Choosing moments to bound the energy of a C₁₁H₁₁ cation with one heptagon in the Hubbard model

The neutral parent is C₁₁H₁₁, with the SMILES [CH2]C1=CC=CC(=CC=C)C=C1. Its 11 carbons, numbered in that order, have one π orbital each, and the 11 bonds are 1–2–…–9, 10–11, 2–11 and 6–10. The Hamiltonian is H = −t Σ hᵢⱼ + U Σ nᵢ↑nᵢ↓, where hᵢⱼ = Σσ (c†ᵢσ cⱼσ + h.c.) hops along a bond. Here t = 1 and U = 4, so energies are in units of t.

E₀ is the lowest energy of this finite lattice model with 10 π electrons. Which of 10 families of constraints raise a lower bound on it most?

Bounds are rounded outwards (lower ones down, upper ones up), and in the table of candidates, shares between 1.5% and 2% are rounded down. Unless stated otherwise, gaps and percentages come from the printed numbers.

The Hückel levels are −2.183, −1.746, −1.301, −1.189, −0.341, 0, 0.554, 0.803, 1.376, 1.963 and 2.064, so 10 free electrons close a shell below a gap of 0.341, at a total of −13.52. With the interaction, the best determinant found, which breaks spin symmetry with |n↑ − n↓| up to 0.89, gives E₀ ≤ −5.9843, and a Lanczos vector of spin 0 over 213,444 determinants gives E₀ ≤ −7.4801. Their difference, 1.4958, serves as the correlation energy.

A ground state makes the matrix ⟨A†B⟩ positive semidefinite for A, B in any list of operators, and has ⟨A†(Σnᵢ − 10)⟩ = 0, so the least ⟨H⟩ under these conditions is a lower bound. The first list has 1, cᵢσ, nᵢ, nᵢ↑nᵢ↓, cᵢ↑cᵢ↓, the spins Sᵢ and their adjoints. Averaging over spin rotations leaves 407 unknown moments, and the bound is −13.5221, which up to rounding is no better than dropping the interaction. No state has the optimal moments found. They make atom 8 empty, single and double with probabilities p₀ = 0.003, p₁ = 0.997 and p₂ = 0.000, for which Cauchy–Schwarz limits √(⟨h₇₈⟩² + ⟨h₈₉⟩²) to √(8p₁)(√p₀ + √p₂) = 0.15, yet they have √(1.111² + 1.624²) = 1.97.

At atom 2 the equations of motion are
  [c₂↑, H] = −c₁↑ − c₃↑ − c₁₁↑ + 4n₂↓c₂↑,
  [n₂↓c₂↑, H] = 4n₂↓c₂↑ − (n₂↓c₁↑ − S⁻₂c₁↓ + c†₁↓c₂↑c₂↓) − (n₂↓c₃↑ − S⁻₂c₃↓ + c†₃↓c₂↑c₂↓) − (n₂↓c₁₁↑ − S⁻₂c₁₁↓ + c†₁₁↓c₂↑c₂↓).
They suggest some of these 10 candidates, each taken together with adjoints, spin-rotated images and i ↔ j:
- Hubbard operators: nᵢ↓cᵢ↑ on the 11 atoms
- singlet pairs: cᵢ↑cⱼ↓ − cᵢ↓cⱼ↑ on the 11 bonds
- triplet pairs: cᵢ↑cⱼ↑ on the 11 bonds
- spin-dressed electrons: Sᶻᵢcⱼ↑ + S⁻ᵢcⱼ↓ on the 11 bonds
- charge-dressed electrons: nᵢcⱼ↑ on the 11 bonds
- spin twists: Sᵢ×Sⱼ on the 11 bonds
- assisted hops: Σσ (nᵢ,−σ − ½)c†ᵢσ cⱼσ on the 11 bonds
- distant charge dressings: nᵢcₖ↑ on the 13 pairs i, k two bonds apart
- distant hops: c†ᵢσ cₖσ′ on the 13 pairs i, k two bonds apart
- two-site density matrices: ρ ⪰ 0 on the 11 bonds

Each round tries every candidate left. The table gives the share of the remaining gap that it closes, and the best is kept. A row ends when its family is kept, and too large means over 3500 moments. Nothing tried in round 6 reaches 2%, so we stop there. Figures for sets whose bounds aren't printed use unrounded values.

candidate | round 1 | round 2 | round 3 | round 4 | round 5 | round 6
Hubbard operators | 80%
singlet pairs | 40% | 0% | <0.1% | 0% | 0.1% | 1%
triplet pairs | 0% | 0% | 0% | 0% | 0% | 0%
spin-dressed electrons | 0% | 48%
charge-dressed electrons | 47% | 13% | 10%
spin twists | 0% | 0% | 3% | 1.5% | <0.1% | <0.1%
assisted hops | 44% | 1% | 1% | 1% | too large | too large
distant charge dressings | 0% | 8% | 3% | too large | too large | too large
distant hops | 0% | 0% | 5% | 5%
two-site density matrices | 39% | 4% | 1.5% | 1% | 3%

round | added | moments | largest block | seconds for the kept set | E₀ ≥ | gap/correlation energy
1 | Hubbard operators | 572 | 22 | 0.3 | −8.6859 | 81%
2 | spin-dressed electrons | 1175 | 44 | 1.7 | −8.1051 | 42%
3 | charge-dressed electrons | 2127 | 66 | 8.3 | −8.0449 | 38%
4 | distant hops | 2662 | 66 | 14 | −8.0194 | 36%
5 | two-site density matrices | 2662 | 66 | 14 | −8.0053 | 35%

The spin-dressed electrons work together with the Hubbard operators: they raise the bound by under 0.001 in round 1, but by 0.5808 in round 2. Once the Hubbard operators are in, the gain from charge-dressed electrons falls from 2.831 to 0.155. Leaving one family out of the final set multiplies its gap by 2.8 (Hubbard operators), 1.94 (spin-dressed electrons), 1.10 (charge-dressed electrons), 1.06 (distant hops) and 1.03 (two-site density matrices).

Here are some uncertified moments of the optima found, beside the trial state's. Spin correlations are left out where the energy needn't fix them yet.

moment | round 1 | round 2 | round 5 | trial state
⟨n₁⟩ | 0.953 | 0.942 | 0.935 | 0.948
⟨n₂⟩ | 0.886 | 0.898 | 0.897 | 0.908
⟨n₃⟩ | 0.901 | 0.892 | 0.886 | 0.855
⟨n₄⟩ | 0.903 | 0.897 | 0.900 | 0.881
⟨n₅⟩ | 0.908 | 0.885 | 0.884 | 0.838
⟨n₁↑n₁↓⟩ | 0.032 | 0.040 | 0.040 | 0.044
⟨n₂↑n₂↓⟩ | 0.087 | 0.088 | 0.092 | 0.104
⟨n₃↑n₃↓⟩ | 0.053 | 0.065 | 0.066 | 0.074
⟨n₄↑n₄↓⟩ | 0.069 | 0.075 | 0.077 | 0.086
⟨n₅↑n₅↓⟩ | 0.056 | 0.064 | 0.065 | 0.073
⟨h₁₂⟩ | 1.092 | 1.019 | 1.007 | 0.974
⟨h₂₃⟩ | 0.914 | 0.926 | 0.937 | 0.941
⟨h₂,₁₁⟩ | 0.904 | 0.879 | 0.882 | 0.809
⟨h₃₄⟩ | 1.099 | 1.090 | 1.097 | 1.117
⟨h₄₅⟩ | 1.088 | 1.079 | 1.076 | 1.088
⟨S₁·S₂⟩ | – | −0.328 | −0.306 | −0.290
⟨S₂·S₃⟩ | – | −0.254 | −0.213 | −0.198
⟨S₂·S₁₁⟩ | – | −0.240 | −0.201 | −0.154
⟨S₃·S₄⟩ | – | −0.332 | −0.310 | −0.284

The mean occupations per one-electron orbital, each rounded on its own, are:

level | round 1 | round 2 | round 5 | trial state
−2.183 | 1.892 | 1.871 | 1.854 | 1.855
−1.746 | 1.835 | 1.825 | 1.817 | 1.816
−1.301 | 1.743 | 1.770 | 1.777 | 1.785
−1.189 | 1.706 | 1.741 | 1.753 | 1.755
−0.341 | 1.166 | 1.266 | 1.321 | 1.379
0.000 | 0.826 | 0.658 | 0.627 | 0.494
0.554 | 0.376 | 0.295 | 0.288 | 0.250
0.803 | 0.272 | 0.229 | 0.229 | 0.204
1.376 | 0.142 | 0.155 | 0.158 | 0.202
1.963 | 0.028 | 0.097 | 0.092 | 0.130
2.064 | 0.012 | 0.093 | 0.085 | 0.129

With the multipliers checked in interval arithmetic, the families kept give −8.0053 ≤ E₀ ≤ −7.4801. For other values of U, here is the bracket with the first list and Hubbard operators, and the share of it that one more family closes.

U | 1 | 2 | 8 | 16
E₀ ≤ | −11.445 | −9.784 | −5.246 | −3.773
E₀ ≥ | −11.695 | −10.410 | −6.940 | −5.646
singlet pairs | 0% | 0% | 0% | 0%
triplet pairs | 0% | 0% | 0% | 0%
spin-dressed electrons | 51% | 50% | 48% | 51%
charge-dressed electrons | 15% | 13% | 18% | 34%
spin twists | 0% | 0% | 0% | 0%
assisted hops | 0% | 0.1% | 16% | 49%
distant charge dressings | 18% | 12% | 6% | 8%
distant hops | 0% | 0% | 0% | 0%
two-site density matrices | 0.1% | 1% | 26% | 54%